Weighted clusters for a compass-type model on the kagome lattice with fully connected hexagons, K = (−1, −1, −0.2)

Spins 1/2 with Pauli matrices σ = (X, Y, Z) sit on the infinite kagome lattice with fully connected hexagons. Its 2D cell has three sites (A1 to A3), and A2(0,1) is A2 shifted by (0,1) cells. Each cell's 15 bonds form three symmetry classes:
class 1, K₁ = −1: x-bonds A1–A2, A1–A2(0,1), A1–A3, A1–A3(−1,1), A2–A3, A2–A3(−1,0) (making a connected net)
class 2, K₂ = −1: y-bonds A1–A2(−1,1), A1–A3(−1,0), A2–A3(0,−1); z-bonds A1–A2(1,0), A1–A3(0,1), A2–A3(−1,1) (second neighbours, making separate nets)
class 3, K₃ = −0.2: x-bonds A1–A1(1,0), A2–A2(1,−1), A3–A3(0,1) (diameters of the hexagons, making chains)
H = Σ K σᵞᵢσᵞⱼ counts each bond once. Here γ is the bond's own axis. Bound the ground-state energy per site, e.

Bounds are rounded outwards (lower ones down, upper ones up). Unless stated otherwise, gaps and percentages come from the printed numbers.

Let k₁, k₂, k₃ be the means of ⟨σᵞσᵞ⟩ over each class. Then e = −2k₁ − 2k₂ − 0.2 k₃. A symmetry that permutes the bonds' axes permutes X, Y and Z with them, by a rotation that includes time reversal if the permutation is odd. A site's half of its bonds splits by axis into anticommuting sums, with norms (2.2, 1, 1) at A1. Their squares add, so e ≥ −√(2.2² + 1² + 1²) ≥ −2.6154.

Any state bounds e from above. These repeat a unit along the given cell vectors, perhaps with commuting or disjoint gates on top, so that interval arithmetic can evaluate them on the infinite lattice.
optimized unit | repeated by | e ≤
three unentangled spins | (1,0) (0,1) | −2.2 + 10⁻⁶
three spins with 15 commuting gates exp(−iθSᶻSᶻ), one a bond, in local axes | (1,0) (0,1) | −2.3249
one 15-site cluster | (2,−3) (1,1) | −2.2662
one 16-site and one 8-site cluster joined by five 4-site and one 3-site gate | (2,0) (2,−4) | −2.3054

For Anderson's cluster bound, spread one cell's total couplings, −6 for k₁, −6 for k₂ and −0.6 for k₃, over the matching terms in a cluster, to make an operator W. Averaged over its symmetry copies, ⟨W⟩ = 3e in the ground state, so e ≥ λ/3 for its lowest eigenvalue λ. The weights can be tuned, and other terms added with weights that cancel over equivalent places, since neither changes that average. These are six of 49 clusters tried with tuned weights, each the best trade-off of bound and simplicity in its size range, except II, picked as a weaker contrast:
I, a class-1 bond with three of its 13 neighbours: A1, A2, A3, A1(1,0), A2(1,−1)
II, a 6-site simplex: A1, A3, A1(1,0), A2(1,0), A2(0,1), A3(0,1)
III, a class-1 bond with five of its 13 neighbours: A1, A2, A3, A1(0,−1), A2(0,1), A1(1,0), A2(1,−1)
IV, A1 with eight of its ten neighbours: A1, A2, A3, A2(0,1), A3(−1,1), A2(1,0), A3(−1,0), A3(0,1), A2(−1,1)
V, a tetrahedron with seven of its 19 neighbours: A1, A3, A1(1,0), A2(1,0), A1(1,−1), A2(0,1), A3(0,1), A2(1,−1), A3(1,−1), A1(0,−1), A1(2,−1)
VI, A1 with its ten neighbours and two further sites: A1, A1(1,0), A1(−1,0), A1(2,0), A1(−2,0), A2, A3, A2(0,1), A3(−1,1), A2(1,0), A3(−1,0), A3(0,1), A2(−1,1)

The table has certified lower bounds on e, with the number of free weights in brackets. The gap is from a row's best bound to the best trial state's energy, relative to that energy's magnitude, 2.3249.
cluster | sites | bonds by class | equal weights | tuned weights | added pair terms | added four-site terms | gap | seconds
I | 5 | 3+2+2 | −2.7803 | −2.5083 (1) | −2.5083 (4) | none free | 7.9% | 0.1
II | 6 | 6+6+3 | −2.5545 | none free | none free | none free | 9.9% | 0.1
III | 7 | 5+6+2 | −2.7319 | −2.3862 (4) | −2.3839 (17) | −2.3829 (47) | 2.5% | 1
IV | 9 | 10+8+4 | −2.5618 | −2.3784 (4) | −2.3501 (16) | not run | 1.1% | 0.7
V | 11 | 11+12+5 | −2.4982 | −2.3493 (13) | −2.3315 (64) | not run | 0.28% | 33
VI | 13 | 14+12+8 | −2.4707 | −2.3601 (8) | −2.3333 (41)* | not run | 0.36% | 110
A * marks a search that stopped early. On V, tuned weights close 86% of the gap from −2.4982 and added pair terms 10%. The 5 sites of I beat the 6 of II by 0.0462.

Number the sites of V from 1 to 11. Each row's terms share its weight evenly.
for | terms | equal weight | mean in a ground state of that W | tuned weight
k₁ | 1–2, 3–4 | −12/11 | 0.809 | −2.4
k₁ | 1–6, 3–7 | −12/11 | 0.880 | 0.47
k₁ | 2–4 | −6/11 | 0.756 | −4.06
k₁ | 2–5, 4–5 | −12/11 | 0.855 | −0.2
k₁ | 5–8, 5–9 | −12/11 | 0.842 | −0.01
k₁ | 6–7 | −6/11 | 0.883 | 0.2
k₁ | 8–9 | −6/11 | 0.737 | 0
k₂ | 1–4, 2–3 | −1 | 0.249 | −1.53
k₂ | 1–7, 3–6 | −1 | 0.315 | 0.22
k₂ | 2–6, 4–7 | −1 | 0.247 | −1.67
k₂ | 2–8, 4–9 | −1 | 0.310 | −1.63
k₂ | 2–10, 4–11 | −1 | 0.377 | −1.62
k₂ | 8–10, 9–11 | −1 | 0.513 | 0.23
k₃ | 1–3 | −0.12 | 0.877 | 0.73
k₃ | 2–7, 4–6 | −0.24 | 0.806 | −1.33
k₃ | 5–10, 5–11 | −0.24 | 0.810 | 0
Equal weights let k₂ be 0.247 on 2–6 but 0.513 on the equivalent 8–10. Tuning gives these two terms the weights −0.84 and 0.12, and both means become 0.179 in a mixture of the tuned W's lowest states. With these rounded weights, interval Cholesky factorization proves W ≥ −7.0492, so e ≥ −2.3498. The table's −2.3493 comes from a separate certificate, with the weights tuned to seven decimals.

That optimum still tells apart operators that the lattice makes equivalent. Added terms equalize the sets (a), (b) and (c) in turn, each the best of up to four tried, using ten of the 51 further free weights.
set | added terms | mean just before its turn | weight
(a) | X₁X₅, X₃X₅ | 0.942 | 0.777
(a) | X₃X₁₁, X₁X₁₀ | 0.880 | 0.303
(a) | X₂X₉, X₄X₈ | 0.847 | −1.08
(b) | X₁X₈, X₃X₉ | 0.942 | 0.215
(b) | X₄X₁₀, X₂X₁₁ | 0.892 | −1.308
(b) | X₅X₆, X₅X₇ | 0.939 | 0.736
(b) | X₉X₁₀, X₈X₁₁ | 0.907 | 0.357
(c) | X₁X₄, X₂X₃ | 0.940 | −0.021
(c) | X₁X₇, X₃X₆ | 0.978 | 0.091
(c) | X₄X₇, X₂X₆ | 0.939 | −0.043
(c) | X₄X₉, X₂X₈ | 0.939 | −0.049
(c) | X₂X₁₀, X₄X₁₁ | 0.939 | −0.037
(c) | X₈X₁₀, X₉X₁₁ | 0.978 | 0.059
The 16 earlier weights are now −1.784, 0.112, −2.287, −2.625, 0.439, 0.142, 0.003, −1.592, 0.181, −1.597, −1.588, −1.591, 0.187, 0.099, −1.253, 0.554. With this rounding, W ≥ −6.9972, so e ≥ −2.3324, a gain of 0.0174. With unrounded weights, the three steps bring 81%, 13% and 6% of the gain. The table's −2.3315 comes from a separate certificate, with all 64 free weights tuned to seven decimals.

The best lower bound is the table's entry for V with added pair terms, whose certificate isn't printed. So −2.3315 ≤ e ≤ −2.3249, which is 0.1249 to 0.1315 below the unentangled state's −2.2.
uncertified mean | optimum of cluster V | best trial state | difference × coefficient in e
k₁ | 0.9285 | 0.9392 | −0.0214
k₂ | 0.1444 | 0.1294 | 0.0300
k₃ | 0.9273 | 0.9392 | −0.0024
The last column adds up to 0.0062, which differs from cluster V's gap of 0.0066 owing to rounding.

Retuning cluster V, without added terms, at other values of K₃ gives these bounds, beside its uncertified means:
K₃ | e ≥ | k₁ | k₂ | k₃
−0.8 | −2.9076 | 0.95 | 0.12 | 0.95
−0.6 | −2.7184 | 0.94 | 0.14 | 0.94
−0.4 | −2.5319 | 0.93 | 0.16 | 0.92
0 | −2.1729 | 0.88 | 0.21 | 0.86
0.2 | −2.0064 | 0.83 | 0.26 | 0.80
0.6 | −1.8520 | 0.33 | 0.48 | −0.40
Used as a trial state at another K₃, the original ground state has energy e + (k₃)(K₃ + 0.2), which can't be below that row's bound. Since e ≤ −2.3249, K₃ = 0.2 gives k₃ ≥ (−2.0064 + 2.3249)/0.4 ≥ 0.796 and K₃ = −0.8 gives k₃ ≤ (−2.9076 + 2.3249)/(−0.6) ≤ 0.972.